Elementary eigenfunctions of N⁶⁺ beside an antiproton at E = −1/2

An electron in ℝ³ has H = −½Δ − 7/r_A + 1/r_B in atomic units, with A and B fixed R apart. In ξ = (r_A+r_B)/R and η = (r_B−r_A)/R, some eigenfunctions are an exponential times a polynomial. At which distances does that happen for axial angular momentum 3 and energy −1/2? Which levels are these, and what bounds follow at other R?

Bounds are rounded outwards (lower ones down, upper ones up). Slacks come from the printed bounds.

Put p = (1/2)R and ψ = (x+iy)³f(ξ)g(η), with AB along z. Then 2r_Ar_B(H + 1/2) acts on fg as X + Y, where
X = −(ξ²−1)∂² − 8ξ∂ + p²(ξ²−1) − 12pξ and Y = −(1−η²)∂² + 8η∂ + p²(1−η²) − 16pη,
the last coefficients being R times the charges' sum 6 and difference 8. A solution needs Xf = αf and Yg = −αg. With s = ξ − 1, X acts as follows on the powers of s that multiply e^(−ps):
1 → −4p − 4ps,
s → −8 − 8s − 2ps²,
s² → −20s + (4p − 18)s².
So it keeps polynomials of degree 2. In w = −η − 1, −Y has the same form, and keeps those of degree 4:
1 → −8p − 8pw,
w → −8 + (−4p − 8)w − 6pw²,
w² → −20w − 18w² − 4pw³,
w³ → −36w² + (4p − 30)w³ − 2pw⁴,
w⁴ → −56w³ + (8p − 44)w⁴.

The leading minors of α minus the first tridiagonal matrix are
α + 4p,
α² + 4pα + 8α,
α³ + 26α² − 16p²α + 144α − 160p².
The leading minors of α minus the second tridiagonal matrix are
α + 8p,
α² + 12pα + 8α + 32p²,
α³ + 12pα² + 26α² + 32p²α + 96pα + 144α − 384p²,
α⁴ + 8pα³ + 56α³ − 16p²α² + 208pα² + 924α² − 128p³α − 1536p²α + 1152pα + 4320α − 3072p³ − 11520p²,
α⁵ + 100α⁴ − 80p²α³ + 3388α³ − 5248p²α² + 44976α² + 1024p⁴α − 99072p²α + 190080α + 24576p⁴ − 506880p².
Eliminating α, the two determinants share a root, for p ≠ 0, exactly when 2304p⁶ + 7520p⁴ − 2799p² − 4455 = 0. That has one positive root. The zeros of f on ξ > 1 and of g on |η| < 1 then say which level it is, by Sturm's theorem, and it is named after its united-atom limit.

p ≈ 0.9214, R₀ in [1.8428, 1.8429], α ≈ −18.59: f ≈ (ξ+0.48)(ξ−0.16)e^(−pξ) has no node and g ≈ (η+9.05)(η+5.16)(η+0.10)(η−0.52)e^(pη) has 2 nodes, so this is 6hφ.

By the virial theorem the product RE falls along a level as R grows. So (−1/2)R₀/R is a lower bound at every R < R₀, and an upper bound at every R > R₀. Here it is beside enclosures from long Laguerre and Legendre series with proved tails, the slack being its distance from their nearer end:
level | R | bound | enclosure | slack/(−E)
6hφ | 1.7 | E ≥ −0.5421 | [−0.5000, −0.4999] | 8.4%
6hφ | 2 | E ≤ −0.4607 | [−0.5002, −0.5001] | 7.9%